Ground-state energy of soft matter in the plane with the double-Gaussian potential exp(−0.6r²) − 0.5 exp(−2.4r²)

Identical classical particles lie in the plane at mean density 1, with the pair energy v(r) = exp(−0.6r²) − 0.5 exp(−2.4r²). They may coincide. Bound e₀, the infimum of the energy per particle e over all periodic configurations, with any cell and any number of particles in it.

Bounds are rounded outwards (lower ones down, upper ones up). Unless stated otherwise, gaps come from the printed bounds.

Poisson summation gives, for any smooth and rapidly falling radial h,
e = [ĥ(0) − h(0)]/2 + ½ Σ n (v − h)(r) + ½ Σ m ĥ(k),
where n is the mean number of partners at distance r, m ≥ 0 is the Bragg intensity at |k| > 0 (1 for each reciprocal vector of a lattice), and transforms use exp(−2πik·x). The first term is Cohn and Kumar's bound if h ≤ v and ĥ ≥ 0. Numerically v̂(0) = 4.58149, and v̂ dips to −0.15 at k = 0.53, so h = v isn't allowed. The triangular crystal has its first Bragg shell at 1.075, and putting that at the dip would take (1.075/0.53)² = 4.1 particles per site.

The best trial crystal from a wider scan, and four of its rivals, with each pair on a site costing v(0) = 0.5. Both v and e use the unrounded r, and e covers all shells, with the tail bounded.
crystal | per site | first three r (n) on other sites | v(r) | e, at most
triangular | 5 | 2.403 (30), 4.162 (30), 4.806 (30) | 0.0313, 3.07×10⁻⁵, 9.60×10⁻⁷ | 1.46999
triangular | 4 | 2.149 (24), 3.722 (24), 4.298 (24) | 0.0626, 0.000245, 1.53×10⁻⁵ | 1.5041
square | 5 | 2.236 (20), 3.162 (20), 4.472 (20) | 0.0498, 0.00248, 6.14×10⁻⁶ | 1.5227
triangular | 6 | 2.632 (36), 4.559 (36), 5.264 (36) | 0.0157, 3.84×10⁻⁶, 6.0×10⁻⁸ | 1.5319
square | 4 | 2 (16), 2.828 (16), 4 (16) | 0.0907, 0.00823, 6.77×10⁻⁵ | 1.5420

A certificate of degree 3. With x = 0.2πr² and y = πk²/0.2, the transform takes x, x², x³ times e⁻ˣ to 1 − y, 2 − 4y + y², 6 − 18y + 9y² − y³ times 0.2^(−1) e⁻ʸ. So
h = (0.4999 + 0.1416x + 0.06472x² − 0.01442x³) e⁻ˣ has
ĥ = 0.2^(−1) (0.68442 − 0.14092y − 0.06506y² + 0.01442y³) e⁻ʸ.
Interval arithmetic proves h ≤ v and ĥ ≥ 0. It's nearly tight at r = 0 (v = 0.5000, h = 0.4999), r = 2.38 (v = 0.03342, h = 0.03341) and k = 0.49 (ĥ = 0.00013). With ĥ(0) = 3.4221 it gives e₀ ≥ 1.4611.

Higher degrees, verified in the same way, with the best of five widths. Gaps are relative to the correlation energy, 0.8207, by which the upper bound undercuts the 2.2907 of uncorrelated particles. The shells (uncertified) are the first with a weight over 0.001 in the relaxed optimum, the cheapest n, m ≥ 0 that obey Poisson's formula to that degree. No configuration need have them.
degree | x/πr² | r (n) | k (m) | lower bound | gap | seconds (for that width)
3 | 0.2 | 0 (3.81), 2.377 (30.1) | 0.494 (6.27) | 1.46161 | 1.0% | 0.03
7 | 0.2 | 0 (3.82), 2.361 (29.1), 4.217 (45.1) | 0.49 (6.03), 0.875 (9.38) | 1.46773 | 0.28% | 0.07
15 | 0.2 | 0 (3.82), 2.359 (28.9), 4.09 (29.3) | 0.489 (6), 0.848 (6.08) | 1.46837 | 0.20% | 0.1
27 | 0.3 | 0 (3.82), 2.359 (28.9), 4.087 (28.9) | 0.489 (6), 0.848 (6) | 1.46838 | 0.20% | 0.1
Degree 41 gave no better verified bound. So 1.46838 ≤ e₀ ≤ 1.46999.

The gap, from unrounded values, shell by shell in the best trial state:
shell | n or m | share of gap
r = 0 | 4 | under 0.1%
r = 2.403 | 30 | 41.6%
r = 4.162 | 30 | 1.3%
k = 0.481 | 6 | 53.2%
k = 0.832 | 6 | 2.3%
k = 0.961 | 6 | 0.7%
Farther shells supply 0.9%.

The last h also proves e₀ ≥ 1.71838ρ − 0.25 at every density ρ. If no two particles are closer than r₀, h ≤ v is only needed beyond it, and degree 41 gives e ≥ 1.47229 for r₀ = 0.05. So no configuration that keeps all particles 0.05 apart can reach e₀.